Spectral gap of a quantum graph with nine vertices and nine wires

The wires are DH of length 1; CE, DG, EI of length 2; BE, CD, CF of length 3; AB, BC of length 4. The Hamiltonian is −d²/dx², with ψ continuous and outgoing slopes that add up to zero at each vertex, so λ₁ = 0. Bound the gap λ₂. Which wire's length matters most?

Bounds are rounded outwards (lower ones down, upper ones up). Percentages and ratios come from the printed bounds.

Cutting AB, CD, CF, DG, DH or EI disconnects the graph, so rearrangement compares it only with an interval of the same length 24 (Nicaise): λ₂ ≥ π²/576 ≥ 0.0171.

From above, take ψ linear on each wire, with A = −6, B = −3, C = 1, D = 6, E = −1, F = 1, G = 7, H = 6, I = −1.

wire | ℓ | ∫ψ′² | ∫ψ | ∫ψ²
AB | 4 | 9/4 | −18 | 84
BC | 4 | 4 | −4 | 28/3
BE | 3 | 4/3 | −6 | 13
CD | 3 | 25/3 | 21/2 | 43
CE | 2 | 2 | 0 | 2/3
CF | 3 | 0 | 3 | 3
DG | 2 | 1/2 | 13 | 254/3
DH | 1 | 0 | 6 | 36
EI | 2 | 0 | −2 | 2
all | 24 | 221/12 | 5/2 | 827/3

With its mean removed, λ₂ ≤ (221/12)/(827/3 − (5/2)²/24) = 1768/26439 ≤ 0.06688.

On all such functions, ∫ψ′² − 0.066∫ψ² has the diagonal (0.162, 0.5913, 1.153, 1.701, 1.179, 0.2673, 0.456, 0.978, 0.456) and the off-diagonals −1.011 for ℓ = 1, −0.522 for ℓ = 2, −0.3663 for ℓ = 3 and −0.294 for ℓ = 4. Of its pivots 0.162, 0.058, −0.343, 2.09, 12.3, 0.238, 0.293, 0.024, 0.052, one is negative, so these functions' gap exceeds 0.066. The rest of a general ψ vanishes at the vertices, adds its energy without a cross term, and costs at least π²/16. By Cauchy–Schwarz, 1/λ₂ ≤ 1/0.066 + 16/π², so λ₂ ≥ 0.05962. Dividing the wires into equal elements, the same two arguments give:

length | nodes | lower | upper | width/upper | time
1 | 24 | 0.06333 | 0.06375 | 0.66% | 2 ms
1/2 | 48 | 0.06338 | 0.06350 | 0.19% | 3 ms
1/4 | 96 | 0.063402 | 0.063428 | 0.041% | 7 ms
1/8 | 192 | 0.0634059 | 0.0634123 | 0.010% | 20 ms

On a wire of length ℓ, a solution of energy k² is fixed by its end values, which allows an exact count. The number of levels below k² is Σ⌊kℓ/π⌋ plus the number of negative Gaussian pivots of the vertex matrix with diagonal Σ cot kℓ and off-diagonals −1/sin kℓ.

Here every kℓ is below π, so only the pivots count.

k | pivots, A to I | count
0.2518 | 0.632, 0.111, −7.98, 7.03, 22.7, 0.900, 1.16, 0.062, 0.0031 | 1
0.25181 | 0.632, 0.111, −8.01, 7.03, 22.7, 0.899, 1.16, 0.062, −0.00098 | 2

The count alone gives 0.0634032 ≤ λ₂ ≤ 0.0634083, and its lower bound is 3.7 times the first one. The elements' best lower bound is sharper, so in all 0.0634059 ≤ λ₂ ≤ 0.0634083.

Shortening a wire cannot lower λ₂. Here each in turn loses a length of 1/2.

wire | trial ψ at its vertices | new λ₂ ≥ | new λ₂ ≤ | change of midpoint
CD | 1, 6 | 0.069461 | 0.069462 | +9.5%
BC | −3, 1 | 0.065664 | 0.065666 | +3.6%
AB | −6, −3 | 0.066902 | 0.066903 | +5.5%
BE | −3, −1 | 0.064838 | 0.064840 | +2.3%
CE | 1, −1 | 0.065320 | 0.065321 | +3.0%
DG | 6, 7 | 0.068181 | 0.068183 | +7.5%
CF | 1, 1 | 0.063593 | 0.063594 | +0.29%
DH | 6, 6 | 0.067365 | 0.067367 | +6.2%
EI | −1, −1 | 0.063550 | 0.063552 | +0.23%

Among these, the largest rise is 9.5%, for CD.